Bounds on LiHe₂H⁶⁺ (line with spacings R, 2R and R, R = 1.25 bohr) carried over from other molecules

Two electrons move in the continuum around fixed nuclei: He(1), Li, H and He(2) lie on a line in that order, with spacings R, 2R and R, where R = 1.25. In atomic units Ĥ = h₁ + h₂ + 1/r₁₂, with h = −∇²/2 − 2/r_He(1) − 3/r_Li − 1/r_H − 2/r_He(2). Energies omit the nuclear repulsion, 2/1.25 + 6/1.25 + 3/2.5 + 2/3.75 + 6/3.75 + 4/5 ≈ 10.533. The point group is C∞v, of whose rotations about the z axis only multiples of 45° are used to sort the states. How well do certified results for other charges and sizes bound the energy E of its lowest singlet and triplet, with no new integral?

Bounds are rounded outwards (lower ones down, upper ones up), with L/κ and its weighted sum rounded down and the cost of missing charge up. Percentages come from the printed numbers.

Let another molecule have the certified lower bound L, and fit on some of these centres when enlarged κ times. Scaling gives κT − ΣZ/r + 1/r₁₂ ≥ L/κ with its charges Z, where T is the kinetic energy. From a library of solved molecules of comparable charge and size, a linear program picks some, with weights w that use no more repulsion than Ĥ has (Σw ≤ 1), and leave a share t = 1 − Σwκ ≥ 0 of T. If charges totalling z are missing once w is rounded down, they and tT are bounded like a hydrogenic atom, which costs z²/t for singlets and 5z²/(8t) for triplets. Then E is at least Σ wL/κ less that cost. Each row names a molecule, its charges and the centres that it is put on, and κ is the first two centres' distance here over that in the molecule (rounded up if irrational).

singlets of diatomics | L | κ | Z at He(1) | Z at Li | Z at H | Z at He(2) | L/κ | w
Li₂⁴⁺ (3, 3) on H, He(2) | −11.539 | 1.25/2 = 0.625 | 0 | 0 | 3 | 3 | −18.463 | 0.2
Be₂⁶⁺ (4, 4) on He(1), Li | −20.757 | 1.25/1.5 = 5/6 | 4 | 4 | 0 | 0 | −24.909 | 0.5
Be₂⁶⁺ (4, 4) on H, He(2) | −20.757 | 1.25/1.5 = 5/6 | 0 | 0 | 4 | 4 | −24.909 | 0.1
B₂⁸⁺ (5, 5) on Li, He(2) | −29.508 | 3.75/2 = 1.875 | 0 | 5 | 0 | 5 | −15.738 | 0.2
weighted sum |  | 1 | 2 | 3 | 1 | 2 | −21.7856 | 1

No charge is missing, so E ≥ −21.7856.

singlets of up to three centres | L | κ | Z at He(1) | Z at Li | Z at H | Z at He(2) | L/κ | w
BeLiH⁶⁺ (4, 1, 3) on He(1), Li, H | −17.704 | 1.25/1 = 1.25 | 4 | 1 | 3 | 0 | −14.164 | 1/21
BeLiH⁶⁺ (4, 1, 3) on He(2), H, Li | −17.704 | 1.25/1 = 1.25 | 0 | 3 | 1 | 4 | −14.164 | 8/21
Li₂⁴⁺ (3, 3) on He(1), Li | −11.539 | 1.25/2 = 0.625 | 3 | 3 | 0 | 0 | −18.463 | 2/7
B₂⁸⁺ (5, 5) on He(1), Li | −32.327 | 1.25/1.25 = 1 | 5 | 5 | 0 | 0 | −32.327 | 4/21
B₂⁸⁺ (5, 5) on H, He(2) | −32.327 | 1.25/1.25 = 1 | 0 | 0 | 5 | 5 | −32.327 | 2/21
weighted sum |  | 1 | 2 | 3 | 1 | 2 | −20.5818 | 1

No charge is missing, so E ≥ −20.5818.

singlets of up to four centres | L | κ | Z at He(1) | Z at Li | Z at H | Z at He(2) | L/κ | w
LiH₃⁴⁺ (1, 3, 1, 1) on He(1), Li, H, He(2) | −9.736 | 1.25/1.5 = 5/6 | 1 | 3 | 1 | 1 | −11.684 | 0.1
Li₂H₂⁶⁺ (3, 1, 3, 1) on He(2), H, Li, He(1) | −12.560 | 1.25/1.25 = 1 | 1 | 3 | 1 | 3 | −12.560 | 0.3
Li₃H⁸⁺ (3, 3, 1, 3) on He(1), Li, H, He(2) | −17.509 | 1.25/1 = 1.25 | 3 | 3 | 1 | 3 | −14.008 | 1/15
Li₃He⁹⁺ (3, 3, 2, 3) on He(1), Li, H, He(2) | −18.365 | 1.25/1 = 1.25 | 3 | 3 | 2 | 3 | −14.692 | 4/15
BeLi⁵⁺ (4, 3) on Li, He(1) | −18.705 | 1.25/1.25 = 1 | 3 | 4 | 0 | 0 | −18.705 | 0.2
weighted sum |  | 1 | 2 | 3 | 1 | 2 | −13.5292 | 14/15

No charge is missing, so E ≥ −13.5292. From above, the library's best singlet trial function for this shape, that of LiHeH₂⁵⁺ (2, 3, 1, 1) on He(1), Li, H, He(2), with κ = 1, has T ≤ 7.044, 1/r₁₂ ≤ 1.464 and Σ1/r ≥ 1.981 at He(1), 5.094 at Li, 0.757 at H and 0.513 at He(2), so E ≤ 7.044 + (1.464 − 2·1.981 − 3·5.094 − 0.757 − 2·0.513) ≤ −12.519.

triplets of diatomics | L | κ | Z at He(1) | Z at Li | Z at H | Z at He(2) | L/κ | w
Li₂⁴⁺ (3, 3) on H, He(2) | −11.508 | 1.25/2 = 0.625 | 0 | 0 | 3 | 3 | −18.413 | 0.2
Be₂⁶⁺ (4, 4) on He(1), Li | −20.686 | 1.25/1.5 = 5/6 | 4 | 4 | 0 | 0 | −24.824 | 0.5
Be₂⁶⁺ (4, 4) on H, He(2) | −20.686 | 1.25/1.5 = 5/6 | 0 | 0 | 4 | 4 | −24.824 | 0.1
B₂⁸⁺ (5, 5) on Li, He(2) | −29.508 | 3.75/2 = 1.875 | 0 | 5 | 0 | 5 | −15.738 | 0.2
weighted sum |  | 1 | 2 | 3 | 1 | 2 | −21.7246 | 1

No charge is missing, so E ≥ −21.7246.

triplets of up to three centres | L | κ | Z at He(1) | Z at Li | Z at H | Z at He(2) | L/κ | w
Li₂He⁶⁺ (3, 2, 3) on He(2), H, Li | −13.885 | 1.25/1 = 1.25 | 0 | 3 | 2 | 3 | −11.108 | 0.288
BeLiH⁶⁺ (4, 1, 3) on He(2), H, Li | −16.026 | 1.25/1 = 1.25 | 0 | 3 | 1 | 4 | −12.821 | 0.2
LiHe³⁺ (3, 2) on He(1), Li | −8.111 | 1.25/2.5 = 0.5 | 3 | 2 | 0 | 0 | −16.222 | 0.144
BBe⁷⁺ (5, 4) on He(1), Li | −25.865 | 1.25/1.5 = 5/6 | 5 | 4 | 0 | 0 | −31.038 | 0.3
CBe⁸⁺ (6, 4) on He(1), Li | −33.279 | 1.25/1.25 = 1 | 6 | 4 | 0 | 0 | −33.279 | 0.011
CBe⁸⁺ (6, 4) on He(2), H | −33.279 | 1.25/1.25 = 1 | 0 | 0 | 4 | 6 | −33.279 | 0.055
weighted sum |  | 0.998 | 1.998 | 2.996 | 0.996 | 1.994 | −19.6071 | 0.998

With z = 0.002 + 0.004 + 0.004 + 0.006 and t = 0.002, E ≥ −19.6071 − 0.0800 = −19.6871.

triplets of up to four centres | L | κ | Z at He(1) | Z at Li | Z at H | Z at He(2) | L/κ | w
LiH₃⁴⁺ (1, 3, 1, 1) on He(1), Li, H, He(2) | −7.776 | 1.25/1.5 = 5/6 | 1 | 3 | 1 | 1 | −9.332 | 1/6
BH₃⁶⁺ (1, 5, 1, 1) on He(1), Li, H, He(2) | −17.891 | 1.25/1.25 = 1 | 1 | 5 | 1 | 1 | −17.891 | 1/6
Li₃H⁸⁺ (3, 3, 1, 3) on He(1), Li, H, He(2) | −16.507 | 1.25/1 = 1.25 | 3 | 3 | 1 | 3 | −13.206 | 4/9
Li₃He⁹⁺ (3, 3, 2, 3) on He(1), Li, H, He(2) | −18.131 | 1.25/1 = 1.25 | 3 | 3 | 2 | 3 | −14.505 | 1/9
weighted sum |  | 1 | 2 | 3 | 1 | 2 | −12.0182 | 8/9

No charge is missing, so E ≥ −12.0182. From above, the library's best triplet trial function for this shape, that of LiHeH₂⁵⁺ (2, 3, 1, 1) on He(1), Li, H, He(2), with κ = 1, has T ≤ 7.411, 1/r₁₂ ≤ 0.762 and Σ1/r ≥ 2.965 at He(1), 3.888 at Li, 0.678 at H and 0.471 at He(2), so E ≤ 7.411 + (0.762 − 2·2.965 − 3·3.888 − 0.678 − 2·0.471) ≤ −11.041.

Solving this system directly shows the losses. In brackets is each bound's distance from the direct upper bound, relative to the ionization energy (the ion's ground energy, from a separate trial function, less this level's upper bound: −7.085 + 12.526 = 5.441 for ¹Σ⁺, −7.085 + 11.046 = 3.961 for ³Σ⁺):

spin | direct enclosure | direct, without electron repulsion | carried lower bounds | carried upper bound
singlet | [−12.5262177, −12.5261876] | −14.186 (31%) | −21.7856 (170%), −20.5818 (148%), −13.5292 (18%) | −12.519 (0.13%)
triplet | [−11.04816, −11.04645] | −11.841 (20%) | −21.7246 (270%), −19.6871 (218%), −12.0182 (25%) | −11.041 (0.14%)

The carried bounds alone put the triplet at least 0.5008 above the singlet.